The scattering parameter of the potential 1/(e^r + 1) in the d wave, bounded by its Born series

In the continuum in three dimensions, H = −∇² + g v(r) (ħ = 1, mass ½), with v(r) = 1/(e^r + 1). At zero energy and ℓ = 2 the radial function R approaches r² − a/r³. How tightly do N Born terms confine a at g = −17.3 and g = 500, and what changes with ℓ = 3?

Bounds are rounded outwards (lower ones down, upper ones up), as is the limit on the eigenvalues x, but coefficients in formulas go to the nearest. Percentages, except shares of μ, come from the printed numbers.

In the Born series a = m₀g − m₁g² + m₂g³ − …, each order inserts v and the zero-energy Green function min(r, s)²/(5 max(r, s)³) once more. Piecewise Taylor polynomials enclose these nested integrals in 0.7 s:

m₀ = ∫ r⁶ v dr/5 ≈ 142.9335
m₁ ≈ 1.913409, m₂ ≈ 0.06433180, m₃ ≈ 0.002825489, m₄ ≈ 0.0001375670, m₅ ≈ 7.007697×10⁻⁶, m₆ ≈ 3.646526×10⁻⁷

These are moments of a positive measure μ on the eigenvalues x of the Birman–Schwinger kernel K = √v (−∇²)⁻¹ √v, and a = ∫ g dμ/(1 + gx). Here Tr K ≈ 0.16449 and Tr K³ ≈ 0.00017900, which exceeds each x³, so 0 < x < 1/17.7. For g > −17.7, Jensen's inequality for dμ shows that 142.934g/(1 + 0.0133867g) is below a for repulsion and above it for attraction. For x dμ it gives a ≤ 142.934g − 1.91341g²/(1 + 0.0336216g). For (1 − 17.7x)dμ, whose mean is (m₁ − 17.7m₂)/(m₀ − 17.7m₁) ≈ 0.00710336, it gives a ≥ 124.751g/(1 + 0.00710336g) + 18.1825g/(1 + 10g/177). With m₀m₂ − m₁² ≈ 5.5340, m₀m₃ − m₁m₂ ≈ 0.28076 and m₁m₃ − m₂² ≈ 0.0012677, the two-point Gauss rule sharpens the first formula to (142.934g + 5.33818g²)/(1 + 0.0507340g + 0.000229080g²). Decimals are shown rounded, while these formulas, the Born sums and the bounds use unrounded ones. The tables use such rules for N moments, fixing nodes at the ends of the range as needed (Radau, Lobatto), and gaps are relative to a as found by direct integration.

At g = −17.3 the sector has no bound state, since 17.3 < 17.7:
N | Born sum | lower | upper | gap
1 | −2473 | −109420 | −2472 | 1750%
2 | −3045 | −27814 | −3218 | 404%
3 | −3379 | −16380 | −3841 | 206%
4 | −3632 | −13071 | −4584 | 139%
5 | −3845 | −11525 | −5366 | 101%
6 | −4033 | −10302 | −5881 | 73%
7 | −4202 | −8717 | −6053 | 44%
Direct integration (uncertified) gives −6095, so the four-term sum misses by 40% and the Gauss rule by 25%.

At g = 500 the series diverges, its radius being below m₀/m₁ ≈ 74.70:
N | Born sum | lower | upper | gap
1 | 71470 | 2443 | 71467 | 270%
2 | −406900 | 9289 | 55113 | 179%
3 | 7635000 | 14014 | 44610 | 119%
4 | −1.690×10⁸ | 16810 | 36849 | 78%
5 | 4.130×10⁹ | 19488 | 33213 | 54%
6 | −1.054×10¹¹ | 21790 | 31223 | 37%
7 | 2.743×10¹² | 22456 | 28296 | 23%
Direct integration (uncertified) gives 25604, so the upper bound has 56% of the slack at N = 4.

With ℓ = 3, R approaches r³ − a/r⁴:
m₀ = ∫ r⁸ v dr/7 ≈ 5749.023
m₁ ≈ 17.22854, m₂ ≈ 0.2186279, m₃ ≈ 0.004377974
Now Tr K ≈ 0.11750 and Tr K² ≈ 0.0015562, so 0 < x < 1/25. For g > −25, 5629.59g/(1 + 0.00221176g) + 119.430g/(1 + g/25) ≤ a ≤ 5749.02g − 17.2285g²/(1 + 0.0126899g). At g = −17.3 that is −107976 ≤ a ≤ −106064, around the integrated −106453, a gap of 1.8% instead of 206%. The Gauss rule (5749.02g + 110.931g²)/(1 + 0.0222925g + 0.0000287769g²) gives a ≤ −106360. Numerically, the largest x is 1/33.54 instead of 1/18.81, and its share of μ 1.8% instead of 11%.